Raising a lower bound a few pairs of Majorana operators at a time: 2 electrons in 2 orbitals of triazene with its N1–N2–N3–H6 dihedral at 80°

Triazene (H₃N₃, SMILES NN=N, with its heavy atoms numbered from the left), turned about its N2–N3 bond so that the dihedral N1–N2–N3–H6 is 80° (from 0°). Bond lengths in Å: N1–N2 1.32; N2–N3 1.22. We keep 2 electrons in 2 localized RHF/def2-SVP orbitals, and freeze the other 22. Filled in the mean field: 1 = p(N1). Empty: 2 = π*(N1–N2–N3).

Let a_p and b_p remove an up and a down electron from orbital p, and E_pq = a_p†a_q + b_p†b_q. Then H = Σ h_pq E_pq + ½ Σ (pq|rs) (E_pq E_rs − δ_qr E_ps) is defined by these rounded integrals, with h_pq = h_qp and (pq|rs) = (qp|rs) = (rs|pq). Any others are set to zero. That can drop small repulsion integrals, apart from their mean field, which we add to h. With that and the rounding, this H is only a model of the active space. Energies are in millihartree.
h11 = −1093, h22 = −474, h12 = −92
(11|11) = 591, (11|22) = 393, (22|22) = 573
(12|12) = 75
(11|12) = 92, (22|12) = −66

Number the spin orbitals so that c_p = a_p and c_(p+2) = b_p. Take the Majorana operators x_j = c_j† + c_j and w_j = c_j† − c_j, the second without its usual factor of i, to keep everything real. They all anticommute, and x_j† = x_j, w_j† = −w_j, x_j² = 1 and w_j² = −1. The occupation of spin orbital j is (1 − x_j w_j)/2. Then H is the average of this sum and its image under the exchange of up and down, j ↔ j + 2:
−920.5 + 442 x1w1 + 79 x1w2 − 79 w1x2 − 168 x2w2 + 159 x1w1x2w2 + 147.75 x1w1x3w3 + 46 x1w2x3w3 − 46 w1x2x3w3 + 196.5 x1w1x4w4 + 18.75 x1w2x3w4 − 37.5 x1w2w3x4 − 33 x1w2x4w4 + 18.75 w1x2w3x4 + 33 w1x2x4w4 + 143.25 x2w2x4w4

E₀ is the lowest energy of this finite-basis H for N↑ = 1 up and N↓ = 1 down electrons. ⟨H⟩ is linear in the moments, the expectation values of products of Majorana operators. As H is real, we can take the state to be real. Then products that are minus their own adjoint have moment zero, and so do those that change N↑ by an odd number. We also average the state over the exchange, so that images have the same moment. Minimizing ⟨H⟩ over all values of the moments that meet a chosen set of necessary conditions is a semidefinite program, and gives a lower bound (the moment or sum-of-squares hierarchy, or bootstrap).

The conditions that we impose are:
- Box bounds: every moment is within ±1.
- The square O†O has ⟨O†O⟩ ≥ 0 for every real combination O of the operators in a chosen basis, so that their moment matrix ⟨A†B⟩ is positive semidefinite. The basis can hold 1 and any product of two Majorana operators. The matrix has two blocks: mixed, for those that change N↑ by one, and same-spin, for the others. A moment enters the program when it first appears in H or in a condition, so a larger basis can bring new unknowns. So we test a candidate on the known part of its matrix, leaving out the operators whose products with it are new moments.
- Sum rules: ⟨(2N↑ − 2)P⟩ = ⟨(2N↓ − 2)P⟩ = 0 for every operator P that the basis can hold, where 2N↑ = 2 − x1w1 − x2w2 and 2N↓ = 2 − x3w3 − x4w4.

This H is small enough to diagonalize, so we do that first. To make a trial state, we take the main kets of the exact lowest state, and optimize and round their amplitudes. This trial state, which we don't normalize, gives an upper bound. Its kets give the occupations of the spin orbitals, whose creators stand in that order.
ψ = 100|1010⟩ − 7|0101⟩ − 2|0110⟩ − 2|1001⟩
Its energy is U ≈ −1599.982, and its correlation energy, counted from its first ket, is 5.0. By the gap we mean U minus the lower bound, and by a gain or loss a rise or fall of the lower bound. We also use E₀ to judge our progress and decide when to stop.

We start with these operators in the basis:
Block same-spin: 1, x1w1, x2w2, x3w3, x4w4
The bound is then −1986.

At each step we look for single operators or small groups that would rule out the current minimizer, and shortlist them, mainly by cheap estimates that use ψ. We try each candidate by solving again, and keep the one that raises the bound most per operator. Those that we show or work through are picked afterwards: the winner, and a sample that favours large gains and violations. Choices are made before rounding, and ties or very near ties are broken arbitrarily. Gains, losses and computed bounds follow from the rounded gaps, so a very small gain or loss shows as zero. Moments, matrix entries, weights and other diagnostics are each rounded from unrounded values, so they can disagree in the last digits, or show as zero when small. Numbers are computed in floating point unless they are called proved. Proved bounds are rounded outwards, and the windows between them come from the printed numbers, as do percentages. By the minimizer we mean the optimal moments, taken near their analytic centre if they aren't unique.

The dual solution is a certificate: it writes ⟨H⟩ as the bound plus nonnegative terms, such as weighted squares. A term's slack is its value in ψ, so the slacks add up to the gap and show where the bound, or ψ, falls short. In a tight certificate, an operator's square can therefore have a large weight only if the operator nearly annihilates ψ. A certificate's split into squares isn't unique, so squares that we quote in different places can come from different splits.

Step 1. The gap is 386. We try 22 candidates, and show 10.
Terms with most slack, taking at most one from each block: 79(1 + ⟨x1w2⟩) has 82; 79(1 − ⟨w1x2⟩) has 82; 40(1 + ⟨x1w2x3w3⟩) has 38.
(a) The minimizer has ⟨x1w2⟩ = −1 (0.04 in ψ; coefficient 79 in ⟨H⟩, counting every term with this moment), ⟨x1w2x3w3⟩ = −1 (−0.04 in ψ; coefficient 46 in ⟨H⟩) and ⟨x1w1⟩ = −1. For O = x1w2 + x3w3 + 1,
⟨O†O⟩ = 3 + 2⟨x1w2x3w3⟩ + 2⟨x1w2⟩ + 2⟨x1w1⟩ = 3.00 − 2.00 − 2.00 − 2.00 = −3.00, against 1.0 in ψ.
Adding x1w2 would constrain ⟨x1w2⟩, ⟨x1w2x3w3⟩ and ⟨x1w2x4w4⟩, whose box-bound terms have slack 82 + 38 + 38 = 158. It gains 217.
(b) The minimizer has ⟨w1x2⟩ = 1 (−0.04 in ψ; coefficient −79 in ⟨H⟩) and ⟨w1x2x3w3⟩ = 1 (0.04 in ψ; coefficient −46 in ⟨H⟩). For O = w1x2 − x3w3 − 1,
⟨O†O⟩ = 3 − 2⟨w1x2x3w3⟩ − 2⟨w1x2⟩ + 2⟨x1w1⟩ = 3.00 − 2.00 − 2.00 − 2.00 = −3.00, against 1.0 in ψ.
Adding w1x2 would constrain ⟨w1x2⟩, ⟨w1x2x3w3⟩ and ⟨w1x2x4w4⟩, whose box-bound terms have slack 82 + 38 + 38 = 158. It gains 217.
Gains from other candidates: x1x2, x1w2 and w1x2 → 316; x1w2 and w3x4 → 291; w1x2 and w3x4 → 237; w1w2 → 128; x3w4 → 217; w3x4 → 217; x1w3, x1x4 and w2w3 → 75; w1x3, w1w4 and x2x3 → 75.
We keep x1w2.

Step 2. The gap is 169.1. We try 22 candidates, and show 9.
Terms with most slack: 40(1 − ⟨w1x2x3w3⟩) has 38; 40(1 + ⟨w1x2x4w4⟩) has 38.
(a) The minimizer has ⟨w1x2x4w4⟩ = −1 (−0.04 in ψ; coefficient 33 in ⟨H⟩), ⟨w1x2⟩ = 0.25 and ⟨x2w2⟩ = 0.97. For O = x2x4 − 0.8 w1w4 − 0.8 x2w4,
⟨O†O⟩ = 2.28 + 1.6⟨w1x2x4w4⟩ − 1.6⟨x2w2⟩ − 1.28⟨w1x2⟩ = 2.28 − 1.60 − 1.55 − 0.32 = −1.19, against 0.68 in ψ.
Adding w1w4, x2x4 and x2w4 would constrain ⟨w1x2x4w4⟩, whose box-bound term has slack 38. They gain 65.9.
(b) The minimizer has ⟨x1w2x3w4⟩ = −1 (−0.14 in ψ; coefficient 18.75 in ⟨H⟩) and ⟨x1w1⟩ = −0.97. For O = x3w4 + 0.7 x1w2 + 0.7 w3w4,
⟨O†O⟩ = 1.98 + 1.4⟨x1w2x3w4⟩ + 1.4⟨x1w1⟩ = 1.98 − 1.40 − 1.36 = −0.78, against 0.40 in ψ.
Adding x3w4 and w3w4 would constrain ⟨x1w2x3w4⟩, whose box-bound term has slack 16. They gain 31.8, and separately they gain 20.1 and 7.7.
Gains from other candidates: x1x2 → 11.7; x1x2, w1w2 and x3w4 → 31.8; w1x2 → 66.2; w3x4 → 73.8; w3w4 → 7.7; x1w3, x1x4 and w1x4 → 65.9; x2w3, x2x4 and w2x4 → 65.9.
We keep w3x4.

Step 3. The gap is 95.3. We try 22 candidates, and show 11.
(a) The minimizer has ⟨x1w2x3w4⟩ = −1 (−0.14 in ψ; coefficient 18.75 in ⟨H⟩) and ⟨x1w1⟩ = −0.96. For O = x1w4 + 0.7 w1w4 + 0.7 w2x3,
⟨O†O⟩ = 1.98 + 1.4⟨x1w1⟩ + 1.4⟨x1w2x3w4⟩ = 1.98 − 1.34 − 1.40 = −0.76, against 0.40 in ψ.
Adding x1w4, w1w4 and w2x3 gains 13.2.
(b) The minimizer has ⟨w1x2w3x4⟩ = −1 (−0.14 in ψ; coefficient 18.75 in ⟨H⟩) and ⟨x2w2⟩ = 0.96. For O = w1x2 − 0.7 w1w2 + 0.7 w3x4,
⟨O†O⟩ = 1.98 − 1.4⟨x2w2⟩ + 1.4⟨w1x2w3x4⟩ = 1.98 − 1.34 − 1.40 = −0.76, against 0.40 in ψ.
Adding w1x2 and w1w2 gains 74.4, and separately they gain 2.8 and 50.9.
Gains from other candidates: x1x2 → 50.9; x1x2, w1x2 and x3w4 → 88.2; w1w2 → 50.9; x3x4 → 50.9; x3x4 and x3w4 → 74.4; w3w4 → 50.9; x1x3, x1w3 and w2w4 → 13.2; x1x3, w1x3 and w2w4 → 13.2; w1w3, x2x4 and x2w4 → 13.2.
We keep x1x2. To see why x1x2 and x1w2 go together, note that x1x2|1010⟩ = x1w2|1010⟩. So this ket of ψ is annihilated by x1x2 − x1w2. Its square averages to 0.021 in ψ, against 1.0 for x1x2 alone. The new certificate has x1x2 in the square of x2w2 + 0.72 x1x2 − 0.71 x1w2 − 1.46 + …, with weight 99.

In tables, O combines the new operators, and perhaps some already in the basis, so that its square has a negative average at the minimizer.

Step 4. The gap is 44.4. We try 22 candidates, and show 10.
Terms with most slack: 19(1 + ⟨x1w2x3w4⟩) has 16; 19(1 + ⟨w1x2w3x4⟩) has 16.
The off-diagonal moments that lower the minimizer's energy most, relative to ψ, are ⟨x1w2x3w4⟩ = −1 (−0.14 in ψ; coefficient 18.75 in ⟨H⟩), ⟨w1x2w3x4⟩ = −1 (−0.14 in ψ; coefficient 18.75 in ⟨H⟩), ⟨w1x2x3w3⟩ = 0.31 (0.04 in ψ; coefficient −46 in ⟨H⟩) and ⟨w1x2x4w4⟩ = −0.31 (−0.04 in ψ; coefficient 33 in ⟨H⟩).
The minimizer has ⟨w1x2w3x4⟩ = −1 (−0.14 in ψ; coefficient 18.75 in ⟨H⟩) and ⟨x1w1⟩ = −0.96. For O = w1x4 + 0.7 x1x4 + 0.7 x2w3,
⟨O†O⟩ = 1.98 + 1.4⟨x1w1⟩ + 1.4⟨w1x2w3x4⟩ = 1.98 − 1.34 − 1.40 = −0.76, against 0.40 in ψ.
Adding x1x4, w1x4 and x2w3 would constrain ⟨w1x2w3x4⟩, whose box-bound term has slack 16.2. They gain 13.1.
Other candidates:
add | O | ⟨O†O⟩ | in ψ | gain
w1x2 | w1x2 + 0.7 x1w2 + 0.7 w3x4 | −0.78 | 0.52 | 23.5
w1x2, x3w4 | x1w2 + w1x2 + x3w4 + w3x4 | −3.9 | 0 | 37.3
x3x4 | x1w1 − w3x4 − 0.9 x3x4 + 0.8 | −0.37 | 0.060 | 8.5
x3w4 | x3w4 + 0.7 x1w2 + 0.7 w3x4 | −0.78 | 0.52 | 23.5
x1x3, x1w3, w2w4 | x1x3 + 0.7 x1w3 + 0.7 w2w4 | −0.77 | 0.40 | 13.1
x1x3, x2w4, w2w4 | w2w4 + 0.7 x1x3 − 0.7 x2w4 | −0.77 | 0.40 | 13.1
x1x4, x1w4, w2x3 | x1w4 − 0.7 x1x4 + 0.7 w2x3 | −0.77 | 0.40 | 13.1
x1w4, w1w4, w2x3 | x1w4 + 0.7 w1w4 + 0.7 w2x3 | −0.77 | 0.40 | 13.1
w1x4, x2x3, x2w3 | x2w3 + 0.7 w1x4 + 0.7 x2x3 | −0.77 | 0.40 | 13.1
We keep w1x2. Note that w1x2|1010⟩ = −x1w2|1010⟩. So this ket of ψ is annihilated by w1x2 + x1w2. Its square averages to 0 in ψ, against 1.0 for w1x2 alone. The new certificate has w1x2 in the square of w1x2 + 0.93 x1w2 + 0.014 w3x4 − 0.07 + …, with weight 650, and its cross terms with w1x2 supply all of the coefficient 18.75 of ⟨w1x2w3x4⟩ in ⟨H⟩.

Step 5. The gap is 20.91. We try 21 candidates, and show 6.
Terms with most slack: 19(1 + ⟨x1w2x3w4⟩) has 16; the square of x1x2 + 0.68 x2w2 + 0.64 x4w4 − 1.23 + … with weight 107 has 4.5.
Off the diagonal, the energy is lowered most by ⟨x1w2x3w4⟩ = −1 (−0.14 in ψ; coefficient 18.75 in ⟨H⟩), ⟨x1w2w3x4⟩ = 0.23 (0.14 in ψ; coefficient −37.5 in ⟨H⟩) and ⟨w1x2w3x4⟩ = −0.23 (−0.14 in ψ; coefficient 18.75 in ⟨H⟩).
add | O | ⟨O†O⟩ | in ψ | gain
x3w4 | x1w2 − 0.7 x1x2 + 0.7 x3w4 | −0.78 | 0.40 | 13.84
x1x3, x1w3, w2w4 | x1x3 + 0.7 x1w3 + 0.7 w2w4 | −0.78 | 0.40 | 13.71
x1x3, w1x3, w2w4 | x1x3 + 0.7 w1x3 + 0.7 w2w4 | −0.78 | 0.40 | 13.71
x1x3, w2x4, w2w4 | w2w4 + 0.7 x1x3 − 0.7 w2x4 | −0.78 | 0.40 | 13.71
x1w4, w1w4, w2x3 | x1w4 + 0.7 w1w4 + 0.7 w2x3 | −0.78 | 0.40 | 13.71
x1w4, x2x3, w2x3 | w2x3 + 0.7 x1w4 − 0.7 x2x3 | −0.78 | 0.40 | 13.71
We keep x3w4. Note that x3w4|1010⟩ = −w3x4|1010⟩. So this ket of ψ is annihilated by x3w4 + w3x4. Its square averages to 0 in ψ, against 1.0 for x3w4 alone. The new certificate has x3w4 in the square of x3w4 + 0.99 w3x4 + 0.013 x1w2 + …, with weight 746, and its cross terms with x3w4 supply all of the coefficient 18.75 of ⟨x1w2x3w4⟩ in ⟨H⟩.

Step 6. The gap is 7.07.
Off the diagonal, the energy is lowered most by ⟨x1w2w3x4⟩ = 0.29 (0.14 in ψ; coefficient −37.5 in ⟨H⟩), ⟨x1w2x3w4⟩ = −0.29 (−0.14 in ψ; coefficient 18.75 in ⟨H⟩) and ⟨w1x2w3x4⟩ = −0.29 (−0.14 in ψ; coefficient 18.75 in ⟨H⟩).
We find no single operator or small group that rules out the minimizer.
A larger group can help where its members can't. So when progress is slow, we may also add many of a block's operators at once, and repeatedly drop those that the certificate needs least. Of the groups along the way that are small enough for one step (never over 14) and keep over 15% of the gain that the pruning starts with, we take the one that gains most per operator. Blocks that lack fewer than four operators are left out. A dash means that the operators added gain too little to be worth pruning, or that pruning left no such group.
block | missing operators | gain from all | group left by pruning | its gain | per operator
mixed | 16 | 7.05 | w1w3, x2w3, x2x4, x2w4, w2w3, w2x4 | 7.05 | 1.18
We keep w1w3, x2w3, x2x4, x2w4, w2w3 and w2x4.

With 11 operators added, the bound is −1599.999 and the gap is 0.017. We stop here, because little is left to gain in this way.

Putting every allowed operator into the basis would leave a gap of 0.017.

A cheaper search takes the candidate with the highest score per operator at each step, without trying the others. Let −v be the lowest eigenvalue that the candidate's block would have at the minimizer, and s the average in ψ of that eigenvector's square. From the same start, each score picks up to 11 operators, and stops sooner if it finds no candidate that fits. These are its picks, and the gap after each:
By the violation v: x1w2 → 169.1; w3x4 → 95.3; x1x2 → 44.4; x3w4 → 20.91; w1x2 → 7.07.
By the relative violation v/(v + s): x1w2 → 169.1; x1x2 → 157.4; w1x2 → 70.0; x3w4 → 20.91; w3x4 → 7.07.
By their product v²/(v + s): x1w2 → 169.1; w1x2 → 102.9; x1x2, w1w2 and x3w4 → 20.91; w3x4 → 7.07.
The search above, which also added many operators at once and pruned them, left 0.017 after 11 operators.

For a proof in whole numbers, we take the conditions that we chose, and leave out operators or split blocks wherever that loses little. We then search for whole numbers near their sum-of-squares certificate for 100⟨H⟩, by lattice reduction and simulated annealing, having found nothing good enough for 40⟨H⟩. Each Gram matrix Z below is given by its lower triangle. It is positive semidefinite, since in Gaussian elimination every pivot is positive, and so Σ Z_AB ⟨A†B⟩ ≥ 0.

x1w2: 901868
w1x2: 818869 744334
w3x4: −10014 −1690 88974
x3w4: 937 8139 87834 86843
x1x2: −82167 −73786 8250 7139 8299
x4w4: −3950 −3550 384 331 396 19
Pivots: 901868, 826, 22492, 0.23, 0.18, 0.05

x2x4: 21305
w2x4: −13182 8307
x2w4: −7928 4750 3110
w2w3: −4722 2987 1690 1084
x2w3: 4374 −2778 −1554 −1009 940
w1w3: 2627 −1624 −979 −582 539 324
Pivots: 21305, 151, 0.09, 9.0, 0.01, 0.05

Sum rules: (2N↑ − 2)(−191772 + 1851137 x1w1 + 7900 x1x2 − 14815 x3w3 − 4600 x3w4 + 4600 w3x4 − 4825 x4w4)
Subtract the averages of all these from 100⟨H⟩. For example, these coefficients of 100⟨H⟩ split as follows:
⟨x1w2⟩: 7900 = 7900 (sum rules)
⟨w1x2⟩: −7900 = −15800 (mixed) + 7900 (sum rules)
⟨x1w2x3w3⟩: 4600 = 4600 (sum rules)
⟨w1x2x3w3⟩: −4600 = −4600 (sum rules)
⟨x1w2x3w4⟩: 1875 = 1874 (same-spin) + 1 (remainder)
⟨x1w2w3x4⟩: −3750 = −3750 (same-spin)
⟨x1w2x4w4⟩: −3300 = −7900 (same-spin) + 4600 (sum rules)
⟨w1x2w3x4⟩: 1875 = −3380 (same-spin) + 5254 (mixed) + 1 (remainder)
⟨w1x2x4w4⟩: 3300 = −7100 (same-spin) + 15000 (mixed) − 4600 (sum rules)
The remainder is −106320 + 53631⟨x1w1x2w2⟩ − 40⟨x1w1x3w3⟩ + 10⟨x1w1x4w4⟩ + ⟨x1w2x3w4⟩ + ⟨w1x2w3x4⟩, which by the box bounds is at least −160003.
So E₀ ≥ −160003/100. The computed bound was −1599.999, so this shorter proof gives up 0.031.

With the trial state, we have proved −1600.030 ≤ E₀ ≤ −1599.981, a window of 0.049, or 1.0% of ψ's correlation energy. Our earlier diagonalization gave E₀ ≈ −1599.998, so the lower bound is off by 0.032 and the upper by 0.017.